Two qubits with XY exchange, and two modes with transverse coupling

With Pauli matrices X, Y, Z and untruncated oscillators a and b, in units of a's quantum,
H = Z₁ + Z₂ + X₁X₂ + Y₁Y₂ + a†a + 0.5b†b + 0.4(X₁ + X₂)(a + a†) + 0.6(X₁ + X₂)(b + b†).
Bound the ground energy E from below, by sums of squares and by constraints on the ground state's moments.

Bounds are rounded outwards (lower ones down, upper ones up). Gaps and percentages come from the printed numbers, unless stated otherwise.

H is real and commutes with Z₁Z₂(−1)^(a†a + b†b) and the relabelling (2 → 1, 1 → 2). A Ritz state with up to 25 quanta gives E ≤ −3.00337, which is S ≈ 1.00 below the uncoupled level at −2.000. Dropping the squares A†A with A = 0.4(X₁ + X₂) + a and 0.5A†A with A = 1.2(X₁ + X₂) + b leaves −1.76 + Z₁ + Z₂ − 0.76X₁X₂ + Y₁Y₂, so E ≥ −4.4242, a gap of 1.4 S.

Any other squares A†A may be dropped too, if what remains acts on the qubits alone. Letting A combine a, a†, b, b† and qubit operators of the same symmetry gives −3.1722, closing 88% of that gap. Further terms in A, the best pair first, with the runners-up in brackets:
Z₁Z₂b and Z₁Z₂b†: −3.0780, 95% closed (in their place, the pair with Y₁Y₂b would reach about −3.0896 and that with X₁X₂b −3.1186).
X₁X₂b and X₁X₂b†: −3.0507, 97% closed (in their place, the pair with Y₁Y₂b would reach about −3.0507 and that with (Z₁b + Z₂b) −3.0610).
X₁X₂a and X₁X₂a†: −3.0433, 97% closed (in their place, the pair with Z₁Z₂a would reach about −3.0499 and that with Y₁Y₂a −3.0501).

Pruned and rounded, such a certificate is H = R + Σ Qᵢⱼvᵢ†vⱼ, with Q positive semidefinite and given by its lower triangle:
v = (X₁ + X₂, i(Y₁ + Y₂), X₁Z₂ + Z₁X₂, i(Y₁Z₂ + Z₁Y₂), a, a†, b, b†, Z₁Z₂b, Z₁Z₂b†),
Q = [0.674; −0.411, 0.331; 0.165, −0.158, 0.105; 0.1, −0.096, −0.02, 0.278; 0.332, −0.065, −0.033, 0.025, 0.984; 0.068, −0.065, 0.033, 0.025, 0, 0.016; 0.219, −0.083, 0.025, −0.021, −0.029, 0.003, 0.2; 0.13, −0.132, 0.075, 0.028, −0.003, 0.029, −0.003, 0.066; 0.062, −0.068, −0.026, 0.246, −0.009, 0.019, −0.021, 0.018, 0.223; 0.013, −0.032, 0.023, 0.005, −0.019, 0.009, −0.018, 0.021, 0.003, 0.011].
Expanding reproduces H's terms with oscillators, for example:
X₁a: 0.332 + 0.068 = 0.4
X₁b: 0.219 + 0.13 + 0.246 + 0.005 = 0.6
a†a: 0.984 + 0.016 = 1
b†b: 0.2 + 0.066 + 0.223 + 0.011 = 0.5
iY₁a: 0.065 − 0.065 = 0
iY₁b: 0.083 − 0.132 + 0.026 + 0.023 = 0
X₁Z₂a: −0.033 + 0.033 = 0
iY₁Z₂a: −0.025 + 0.025 = 0
X₁Z₂b: −0.068 − 0.032 + 0.025 + 0.075 = 0
iY₁Z₂b: −0.062 + 0.013 + 0.021 + 0.028 = 0
What remains is R = −2.869 − 0.272(X₁X₂ + Y₁Y₂) − 0.274Z₁Z₂, whose lowest eigenvalue gives E ≥ −3.143. This short version closes 90% of the first gap.

Allowing every A that is linear in the oscillators is the same as minimizing ⟨H⟩ over moments of degree 2 with all ⟨A†A⟩ ≥ 0, and gives −3.0423. An eigenstate also has ⟨[H, O]⟩ = 0, which that optimum violates. Of the most violated cases, these four gain most, with shares from unrounded bounds:
[H, X₁Z₂b] = −0.6Z₂ − 0.6iX₁Y₂ − 2iY₂b − 0.5X₁Z₂b + 2iY₁Z₂b − 0.8i(X₁Y₂ab + X₁Y₂a†b) − 1.2i(X₁Y₂b² + X₁Y₂b†b) has the mean −0.36. Imposed alone, it closes 54% of what is left.
[H, X₁b] = −0.6 − 0.6X₁X₂ − 0.5X₁b + 2iY₁b − 2iZ₁Y₂b has the mean 0.096. Imposed alone, it closes 40% of what is left.
[H, X₁X₂b²] = −1.2(X₁b + X₂b) − X₁X₂b² + 2i(X₁Y₂b² + Y₁X₂b²) has the mean 0.75. Imposed alone, it closes 36% of what is left.
[H, X₁X₂ab] = −0.6(X₁a + X₂a) − 0.4(X₁b + X₂b) − 1.5X₁X₂ab + 2i(X₁Y₂ab + Y₁X₂ab) has the mean 0.24. Imposed alone, it closes 9.8% of what is left.
A ground state has ⟨O†[H, O]⟩ ≥ 0 as well, since O cannot lower its energy. The cases that limit the fourth moments are
O = a²: ⟨0.8(X₁a†²a + X₂a†²a) + 2a†²a²⟩ ≤ 0.
O = ab: ⟨0.6(X₁a†b†a + X₂a†b†a) + 0.4(X₁a†b†b + X₂a†b†b) + 1.5a†b†ab⟩ ≤ 0.
O = b²: ⟨1.2(X₁b†²b + X₂b†²b) + b†²b²⟩ ≤ 0.

In the table O runs over the products whose commutator fits the degree, and ⟨Oᵢ†[H, Oⱼ]⟩ is a positive matrix. A row keeps the bound from a subset of its constraints if that came out higher.
constraints | moments | lower bound | gap/S | time
degree 2: squares | 46 | −3.0423 | 0.039 | 20 ms
and [H, O] | 46 | −3.0076 | 0.0042 | 20 ms
and O†[H, O] | 46 | −3.0076 | 0.0042 | 60 ms
degree 4: squares alone | 197 | −3.0423 | 0.039 | 0.2 s
and O†[H, O] for O = a², ab, b² | 197 | −3.0128 | 0.0094 | 0.1 s
and [H, O] | 197 | −3.0049 | 0.0015 | 0.2 s
and O†[H, O] | 197 | −3.0049* | 0.0015 | 0.9 s
*Proved, but the solver was too inaccurate to tell whether these constraints give more.
Squares of degree 4 alone gain nothing, as their quartic terms cannot cancel. The solver's residuals are bounded with the ground state's ‖aᵏψ‖ ≤ 0.8ᵏ and ‖bᵏψ‖ ≤ 2.4ᵏ, which follow from taking those powers for O. Maximizing ⟨H⟩ under the last row's constraints gives E ≤ −2.9986 with no trial state.

With ⟨H⟩ held below the Ritz bound, the sixth row encloses these moments of the equal mixture of ground states:
moment | first row's optimum (uncertified) | proved
⟨Z₁⟩ | −0.414 | [−0.42, −0.40]
⟨X₁X₂⟩ | 0.852 | [0.83, 0.85]
⟨Y₁Y₂⟩ | −0.158 | [−0.129, −0.126]
⟨X₁a⟩ | −0.654 | [−0.658, −0.647]
⟨X₁b⟩ | −1.928 | [−1.96, −1.91]
⟨a²⟩ | 0.523 | [0.517, 0.526]
⟨a†a⟩ | 0.510 | [0.50, 0.52]
⟨b†b⟩ | 4.508 | [4.50, 4.65]